A ring of 17 squares around 1/3 of a flux quantum

· · A · · B ·
C D E F G H ·
I J ○ ○ ○ K L
· M N O P Q ·

A flux f = 1/3 threads the hole ○, and the lettered unit squares are field-free, with Neumann walls. Bound the lowest eigenvalue λ₁ of the continuum magnetic Laplacian.

Bounds, including those on the difference between two levels, are rounded outwards (lower ones down, upper ones up). Gaps and that difference come from the printed bounds.

For an upper bound, let ψ have constant modulus, and let its phase change only across the strips from the hole to the outside: F, G, N, O and P of length 1; AE, IJ and KL of length 2. They add like resistors, to Σ1/length = 13/2, so λ₁ ≤ (2π/3)²/(17×13/2) ≤ 0.0397.

From below, split ψ into its means on the squares and a remainder, which costs at least π². That gives 1/λ₁ ≤ 1/a + 1/π², where a is the lowest level of the squares' graph Laplacian, with the phase 2π/3 on MN. Less 0.0215, that matrix has these Gaussian pivots:

square | neighbours | diagonal | pivot
A | E | 0.9785 | 0.979
B | H | 0.9785 | 0.979
C | D I | 1.9785 | 1.978
D | C E J | 2.9785 | 2.473
E | A D F | 2.9785 | 1.552
F | E G | 1.9785 | 1.334
G | F H | 1.9785 | 1.229
H | B G K | 2.9785 | 1.143
I | C J | 1.9785 | 1.316
J | D I M | 2.9785 | 1.061
K | H L Q | 2.9785 | 2.059
L | K | 0.9785 | 0.493
M | J N | 1.9785 | 0.998
N | M O | 1.9785 | 0.977
O | N P | 1.9785 | 0.955
P | O Q | 1.9785 | 0.931
Q | K P | 1.9785 | 0.0013

All 17 are positive, so a > 0.0215 and λ₁ ≥ 0.0214. On Crouzeix–Raviart triangles of diameter h:

h | edges | Liu's bound | linear Ritz | gap/Ritz | time
1 | 118 | 0.0234 | 0.0289 | 19% | 20 ms
1/2 | 440 | 0.0249 | 0.0272 | 8.5% | 50 ms
1/4 | 1696 | 0.02557 | 0.02646 | 3.4% | 90 ms
1/8 | 6656 | 0.02583 | 0.02619 | 1.4% | 0.3 s

Given Liu's bound on a higher level, Lehmann–Goerisch with quartic elements encloses two.

f | graph bound | given | λ₁ | λ₂ | strips' bound
1/16 | 0.000770 | λ₃ ≥ 0.312 | 0.0009307 to 0.0009308 | 0.1696 to 0.1697 | π²/7072 ≤ 0.00140
1/8 | 0.00307 | λ₃ ≥ 0.327 | 0.003716 to 0.003717 | 0.1578 to 0.1579 | π²/1768 ≤ 0.00559
1/4 | 0.0121 | λ₃ ≥ 0.372 | 0.01476 to 0.01477 | 0.1246 to 0.1247 | π²/442 ≤ 0.0224
1/3 | 0.0214 | λ₃ ≥ 0.407 | 0.02600 to 0.02601 | 0.1015 to 0.1016 | 8π²/1989 ≤ 0.0397
3/8 | 0.0270 | λ₃ ≥ 0.424 | 0.03268 to 0.03269 | 0.09043 to 0.09044 | 9π²/1768 ≤ 0.0503
7/16 | 0.0359 | λ₃ ≥ 0.447 | 0.04358 to 0.04359 | 0.07519 to 0.07521 | 49π²/7072 ≤ 0.0684
1/2 | 0.0425 | λ₃ ≥ 0.457 | 0.05143 to 0.05144 | 0.06588 to 0.06590 | 2π²/221 ≤ 0.0894

At f = 1/2 they avoid crossing by 0.0144 to 0.0145, and the lower quartic state has these probabilities, in percent and uncertified:

   ·    · 10.6    ·    ·  6.0    ·
 9.8  9.7  9.9  8.8  6.8  5.1    ·
 9.1  8.0    ○    ○    ○  2.9  3.1
   ·  5.5  2.8  0.6  0.2  1.1    ·